Density-matrix bounds for isocyanoketene (C₃HNO) as O–C1–C2 bends, (6e, 5o)

The model geometry is planar Cs, with these bond lengths in Å: C1–O 1.16; C1–C2 1.30; C2–N 1.36; C3–N 1.16; C2–H 1.09. Angles: O–C1–C2 180°, C2–N–C3 180°, N–C2–C1 124°, H–C2–C1 120°. From there the angle O–C1–C2 is set to θ = 90°, 105°, 120°, 135°, 150°, 165° and 180°, the two arms turning rigidly in the molecular plane, so that the dihedral N–C2–C1–O is 180°. At each point H is the Coulomb Hamiltonian of 6 electrons in the 5 natural orbitals of a ¹A′ CASSCF/6-31G solution, with 14 inner orbitals (14 a′) kept full. This finite model is defined by its integrals in double precision, and its lower bounds say nothing about the continuum.

Orbitals at 165° (Cs labels; main atomic weights):
1 (a″): π(C1–O); O 2p 76%, C1 2p 24%
2 (a″): π(C–N); N 2p 49%, C2 2p 28%
3 (a″): mixed π; C2 2p 35%, C1 2p 20%, C3 2p 20%
4 (a″): π*(C1–O, C1–C2); C1 2p 46%, C2 2p 24%
5 (a″): π*(C–N); C3 2p 47%, N 2p 32%

E(θ) is H's lowest singlet eigenvalue, in millihartree (mEh) from −243.283 hartree. The correlation energy will mean its depth below the restricted Hartree–Fock solution of H that is reached from Φ, the closed-shell determinant of these orbitals with most weight in that state. How do the lower bounds hold up along this path, and do MP2 or coupled cluster fall below them?

Energy bounds are rounded outwards (lower ones down, upper ones up), and MP2, CCSD and CCSD(T) energies towards E. The bounds' gaps, and the percentages that follow, come from the printed numbers, and are rounded up where marked ≤.

⟨H⟩ is linear in the one- and two-electron density matrices (the moments), so its minimum under conditions that every state obeys is a lower bound, here certified in interval arithmetic. The minimizing moments are called the optimum. With annihilators a, occupations n = a†a and their total N, ⟨B†B⟩ ≥ 0 for any linear combination B of monomials aa (D), a†a† (Q) or a†a (G). For aaa (T1) or a†aa (T2), the three-electron terms cancel in ⟨B†B + BB†⟩ ≥ 0. The moments are spin-invariant, and obey the sum rules ⟨X(N − 6)⟩ = ⟨XS_z⟩ = 0 for X = 1 or a†a.

Full CI gives the trial state Ψ (¹A′), which is numerically exact, so the gaps below are the lower bounds' own slack.
θ | natural occupations | weight of Φ | correlation energy | E ≤
90° | 2.00 1.96 1.91 0.09 0.05 | 0.93 | 54.2 | 183.830
105° | 2.00 1.96 1.92 0.08 0.05 | 0.94 | 52.5 | 93.759
120° | 2.00 1.96 1.93 0.07 0.05 | 0.94 | 51.4 | 30.940
135° | 2.00 1.96 1.93 0.07 0.05 | 0.94 | 50.8 | −10.784
150° | 2.00 1.96 1.93 0.06 0.05 | 0.95 | 50.5 | −37.096
165° | 2.00 1.96 1.93 0.06 0.05 | 0.95 | 50.3 | −51.297
180° | 2.00 1.96 1.94 0.06 0.05 | 0.95 | 50.3 | −55.006

Lower bounds, with each gap as a share of the correlation energy:
θ | DQ | DQG | DQG+T1 | DQG+T1+T2
90° | 157.3 (49%) | 182.361 (2.7%) | 183.743 (0.16%) | 183.828 (≤ 0.0037%)
105° | 66.6 (52%) | 92.280 (2.8%) | 93.645 (0.22%) | 93.757 (≤ 0.0039%)
120° | 3.5 (53%) | 29.456 (2.9%) | 30.808 (0.26%) | 30.938 (≤ 0.0039%)
135° | −38.5 (55%) | −12.269 (2.9%) | −10.928 (0.28%) | −10.786 (≤ 0.0040%)
150° | −64.9 (55%) | −38.580 (2.9%) | −37.248 (0.30%) | −37.098 (≤ 0.0040%)
165° | −79.2 (55%) | −52.783 (3.0%) | −51.453 (0.31%) | −51.299 (≤ 0.0040%)
180° | −83.0 (56%) | −56.497 (3.0%) | −55.164 (0.31%) | −55.008 (≤ 0.0040%)
mean seconds | 0.08 | 0.1 | 0.2 | 0.8

Next is the DQG optimum, uncertified. An eigenvalue is the least value of a condition's mean square over B with coefficients of norm 1 (– if above −10⁻⁵).
θ | DQG gap | largest difference from Ψ's occupations | T1 eigenvalue | T2 eigenvalue | gap closed by T1
90° | 1.469 | 0.0034 | −0.0060 | −0.011 | 94%
105° | 1.479 | 0.0034 | −0.0057 | −0.010 | 92%
120° | 1.484 | 0.0034 | −0.0054 | −0.0095 | 91%
135° | 1.485 | 0.0034 | −0.0052 | −0.0092 | 90%
150° | 1.484 | 0.0034 | −0.0051 | −0.0091 | 90%
165° | 1.486 | 0.0033 | −0.0051 | −0.0090 | 90%
180° | 1.491 | 0.0033 | −0.0051 | −0.0090 | 89%

At 90°, Ψ has the leading weights |22200⟩ 0.933, |22020⟩ 0.037, |20202⟩ 0.012 (digits are occupations of that point's natural orbitals, in order). The DQG optimum violates T2, for example on orbitals 3 [mixed π], 4 [π*(C1–C2)] and 5 [π*(C3–N)]. Take B₁ = a†₃↓a₅↑a₃↑ and B₂ = a†₅↓a₅↑a₄↑ (braces are anticommutators).
rounded mean of | Ψ | DQG
{B₁†, B₁} = n₃↑(1−n₃↓)n₅↑ + (1−n₃↑)n₃↓(1−n₅↑) = n₃↓ − n₃↑n₃↓ + n₃↑n₅↑ − n₃↓n₅↑ | 0.0051 | 0.0015
{B₂†, B₂} = n₄↑n₅↑(1−n₅↓) + (1−n₄↑)(1−n₅↑)n₅↓ | 0.0010 | 0.0003
{B₁†, B₂} = [n₅↑ + (1−n₅↑)]a†₃↑a†₅↓a₄↑a₃↓ = a†₃↑a†₅↓a₄↑a₃↓ | 0.0020 | 0.0031
In the last column the cross term's size exceeds the Cauchy–Schwarz limit √(0.0015×0.0003) = 0.0007. For B = B₁ − B₂, ⟨B†B + BB†⟩ = 0.0015 + 0.0003 − 2×0.0031 = −0.0044, against 0.0021 in Ψ. Alone, this 2×2 block, the better of two tried, gives E ≥ 182.754, closing 27% of the gap.

At 165°, Ψ has the leading weights |22200⟩ 0.946, |22020⟩ 0.017, |21111⟩ 0.012. The DQG optimum violates T2, for example on orbitals 2 [π(C–N)], 3 [mixed π] and 4 [π*(C1–O, C1–C2)]. Take B₁ = a†₃↓a₃↑a₂↑ and B₂ = a†₄↓a₄↑a₂↑.
rounded mean of | Ψ | DQG
{B₁†, B₁} = n₂↑n₃↑(1−n₃↓) + (1−n₂↑)(1−n₃↑)n₃↓ = n₃↓ + n₂↑n₃↑ − n₂↑n₃↓ − n₃↑n₃↓ | 0.0009 | −0.0002
{B₂†, B₂} = n₂↑n₄↑(1−n₄↓) + (1−n₂↑)(1−n₄↑)n₄↓ | 0.0040 | −0.0002
{B₁†, B₂} = [n₂↑ + (1−n₂↑)]a†₃↑a†₄↓a₄↑a₃↓ = a†₃↑a†₄↓a₄↑a₃↓ | 0.0017 | 0.0030
The last column's −0.0002 for B₁ is already impossible, and the cross term makes it worse. For B = B₁ − B₂, ⟨B†B + BB†⟩ = −0.0002 − 0.0002 − 2×0.0030 = −0.0064, against 0.0015 in Ψ. Alone, this 2×2 block gives E ≥ −52.483, closing 20% of the gap.

That optimum also violates T1, for example on orbitals 3 [mixed π], 4 [π*(C1–O, C1–C2)] and 5 [π*(C–N)]. Take B₁ = a₅↑a₄↑a₃↓ and B₂ = a₅↑a₄↓a₃↑.
rounded mean of | Ψ | DQG
{B₁†, B₁} = n₃↓n₄↑n₅↑ + (1−n₃↓)(1−n₄↑)(1−n₅↑) = 1 − n₃↓ − n₄↑ − n₅↑ + n₃↓n₄↑ + n₃↓n₅↑ + n₄↑n₅↑ | 0.0009 | 0.0007
{B₂†, B₂} = n₃↑n₄↓n₅↑ + (1−n₃↑)(1−n₄↓)(1−n₅↑) | 0.0040 | 0.0005
{B₁†, B₂} = [n₅↑ + (1−n₅↑)]a†₃↓a†₄↑a₄↓a₃↑ = a†₃↓a†₄↑a₄↓a₃↑ | 0.0017 | 0.0030
In the last column the cross term's size exceeds the Cauchy–Schwarz limit √(0.0007×0.0005) = 0.0006. For B = B₁ − B₂, ⟨B†B + BB†⟩ = 0.0007 + 0.0005 − 2×0.0030 = −0.0048, against 0.0015 in Ψ. Alone, this 2×2 block gives E ≥ −52.662, closing 8.1% of the gap.

MP2, CCSD (iterated from the CISD amplitudes) and CCSD(T) are floating-point values for the same H, on the restricted Hartree–Fock solution that Φ relaxes to.
θ | HOMO–LUMO gap (hartree) | MP2 | CCSD | CCSD(T)
90° | 0.53 | 206.9 | 183.894 | 183.834
105° | 0.54 | 115.1 | 93.832 | 93.768
120° | 0.56 | 51.1 | 31.020 | 30.951
135° | 0.56 | 8.6 | −10.698 | −10.771
150° | 0.57 | −18.1 | −37.005 | −37.082
165° | 0.57 | −32.5 | −51.203 | −51.282
180° | 0.57 | −36.3 | −54.911 | −54.991
All the values shown lie above the upper bounds, and so above E.

One point's lower bound and another's upper bound enclose E(90°) − E(180°), which the trial energies put at 238.836.
conditions | at least | at most | width over that
DQG | 182.361 − (−55.006) = 237.367 | 183.830 − (−56.497) = 240.327 | 1.2%
DQG+T1 | 183.743 − (−55.006) = 238.749 | 183.830 − (−55.164) = 238.994 | 0.10%
DQG+T1+T2 | 183.828 − (−55.006) = 238.834 | 183.830 − (−55.008) = 238.838 | 0.0017%
DQG proves that 180° is the lowest of these points in this orbital space, whereas DQ cannot rule out 150° or 165°.